Squares of differential operators for a quartic dispersion

(a) On the line, with p = −i d/dx, let H = p⁴ + p² + 3x⁴ + x². Enclose E₀, the infimum of ⟨H⟩.
(b) As in (a), with H = p⁴ + 3p² + 3x⁴ + x².
(c) As in (a), with H = p⁴ + 6p² + 3x⁴ + x².

Bounds are rounded outwards (lower ones down, upper ones up). Gaps and percentages come from the rounded numbers as printed.

(a) H is real, so take ψ real. Products are reduced by parts: ∫fψψ′ = −½∫f′ψ², ∫fψ′ψ″ = −½∫f′ψ′² and ∫fψψ″ = ∫(½f″ψ² − fψ′²).

The squares
  ‖ψ″ + (1/2)ψ‖² = ⟨p⁴ − p² + 1/4⟩
  3‖x²ψ − (4/9)ψ‖² = ⟨3x⁴ − (8/3)x² + 16/27⟩
  2‖ψ′ + (4/3)xψ‖² = ⟨2p² + (32/9)x² − 8/3⟩
  (1/9)‖xψ‖² = ⟨(1/9)x²⟩
add up to ⟨H − 197/108⟩, so E₀ ≥ 197/108 > 1.824.

Mixing xψ′ into the squares does better:
  ‖ψ″ + (69/40)x²ψ + (37/20)xψ′ + (9/10)ψ‖² = ⟨p⁴ − (11/400)px²p − (73/20)p² + (4761/1600)x⁴ − (207/32)x² + 519/200⟩
  (39/1600)‖x²ψ + (14/39)xψ′ − (44/39)ψ‖² = ⟨(49/15600)px²p + (39/1600)x⁴ − (13/160)x² + 319/7800⟩
  (19/780)‖xψ′ − (4/19)ψ‖² = ⟨(19/780)px²p + 23/3705⟩
  (93/20)‖ψ′ + (79/62)xψ‖² = ⟨(93/20)p² + (18723/2480)x² − 237/40⟩
  (1/2480)‖xψ‖² = ⟨(1/2480)x²⟩
These add up to ⟨H − 499/152⟩, so E₀ ≥ 499/152 > 3.282.

The state e^(−2x²/3) has ⟨p⁴⟩ = 4/3, ⟨p²⟩ = 2/3, ⟨x⁴⟩ = 27/64 and ⟨x²⟩ = 3/8, so E₀ ≤ 4/3 + 2/3 + 81/64 + 3/8 = 233/64 < 3.641.

The state (1 + x²/2)e^(−x²) has ⟨p⁴⟩ = 105/83, ⟨p²⟩ = 55/83, ⟨x⁴⟩ = 537/1328 and ⟨x²⟩ = 127/332, so E₀ ≤ 105/83 + 55/83 + 1611/1328 + 127/332 = 4679/1328 < 3.524.

So 3.282 ≤ E₀ ≤ 3.524, a gap of 7.0% of the height above the least value of H's Weyl symbol (3.47). Numerically (uncertified) E₀ ≈ 3.4672. On the same scale the lower bounds 1.824 and 3.282 miss it by 47% and 5.3%, and the upper bounds 3.641 and 3.524 by 5.0% and 1.6%.

(b) The squares
  ‖ψ″ + (1/2)ψ‖² = ⟨p⁴ − p² + 1/4⟩
  3‖x²ψ − (1/2)ψ‖² = ⟨3x⁴ − 3x² + 3/4⟩
  4‖ψ′ + xψ‖² = ⟨4p² + 4x² − 4⟩
add up to ⟨H − 3⟩, so E₀ ≥ 3.

Mixing xψ′ into the squares does better:
  ‖ψ″ + (69/40)x²ψ + (37/20)xψ′ + (3/4)ψ‖² = ⟨p⁴ − (11/400)px²p − (67/20)p² + (4761/1600)x⁴ − (5589/800)x² + 21/8⟩
  (39/1600)‖x²ψ + (14/39)xψ′ − (70/39)ψ‖² = ⟨(49/15600)px²p + (39/1600)x⁴ − (91/800)x² + 49/520⟩
  (19/780)‖xψ′ + (5/38)ψ‖² = ⟨(19/780)px²p − 11/3952⟩
  (127/20)‖ψ′ + (143/127)xψ‖² = ⟨(127/20)p² + (20449/2540)x² − 143/20⟩
  (25/508)‖xψ‖² = ⟨(25/508)x²⟩
These add up to ⟨H − 6739/1520⟩, so E₀ ≥ 6739/1520 > 4.433.

The state e^(−5x²/8) has ⟨p⁴⟩ = 75/64, ⟨p²⟩ = 5/8, ⟨x⁴⟩ = 12/25 and ⟨x²⟩ = 2/5, so E₀ ≤ 75/64 + 15/8 + 36/25 + 2/5 = 7819/1600 < 4.887.

The state (1 + x²/3)e^(−5x²/6) has ⟨p⁴⟩ = 1475/1476, ⟨p²⟩ = 145/246, ⟨x⁴⟩ = 423/820 and ⟨x²⟩ = 35/82, so E₀ ≤ 1475/1476 + 145/82 + 1269/820 + 35/82 = 8749/1845 < 4.743.

So 4.433 ≤ E₀ ≤ 4.743, a gap of 6.6% of the height above the least value of H's Weyl symbol (4.69). Numerically (uncertified) E₀ ≈ 4.6924. On the same scale the lower bounds 3.000 and 4.433 miss it by 36% and 5.5%, and the upper bounds 4.887 and 4.743 by 4.1% and 1.1%.

(c) The squares
  ‖ψ″ + (1/3)ψ‖² = ⟨p⁴ − (2/3)p² + 1/9⟩
  3‖x²ψ − (5/9)ψ‖² = ⟨3x⁴ − (10/3)x² + 25/27⟩
  (20/3)‖ψ′ + (4/5)xψ‖² = ⟨(20/3)p² + (64/15)x² − 16/3⟩
  (1/15)‖xψ‖² = ⟨(1/15)x²⟩
add up to ⟨H − 116/27⟩, so E₀ ≥ 116/27 > 4.296.

Mixing xψ′ into the squares does better:
  ‖ψ″ + (43/25)x²ψ + (46/25)xψ′ + (14/25)ψ‖² = ⟨p⁴ − (34/625)px²p − (74/25)p² + (1849/625)x⁴ − (946/125)x² + 1702/625⟩
  (26/625)‖x²ψ + (11/13)xψ′ − (27/26)ψ‖² = ⟨(242/8125)px²p + (26/625)x⁴ − (24/125)x² + 1323/16250⟩
  (8/325)‖xψ′ + (1/4)ψ‖² = ⟨(8/325)px²p − 3/650⟩
  (224/25)‖ψ′ + (221/224)xψ‖² = ⟨(224/25)p² + (48841/5600)x² − 221/25⟩
  (43/1120)‖xψ‖² = ⟨(43/1120)x²⟩
These add up to ⟨H − 151/25⟩, so E₀ ≥ 151/25 = 6.04.

The state e^(−x²/2) has ⟨p⁴⟩ = 3/4, ⟨p²⟩ = 1/2, ⟨x⁴⟩ = 3/4 and ⟨x²⟩ = 1/2, so E₀ ≤ 3/4 + 3 + 9/4 + 1/2 = 13/2 = 6.5.

The state (1 + 2x²/5)e^(−4x²/5) has ⟨p⁴⟩ = 336/415, ⟨p²⟩ = 44/83, ⟨x⁴⟩ = 13425/21248 and ⟨x²⟩ = 635/1328, so E₀ ≤ 336/415 + 264/83 + 40275/21248 + 635/1328 < 6.364.

So 6.040 ≤ E₀ ≤ 6.364, a gap of 5.1% of the height above the least value of H's Weyl symbol (6.33). Numerically (uncertified) E₀ ≈ 6.3257. On the same scale the lower bounds 4.296 and 6.040 miss it by 32% and 4.5%, and the upper bounds 6.500 and 6.364 by 2.8% and 0.61%.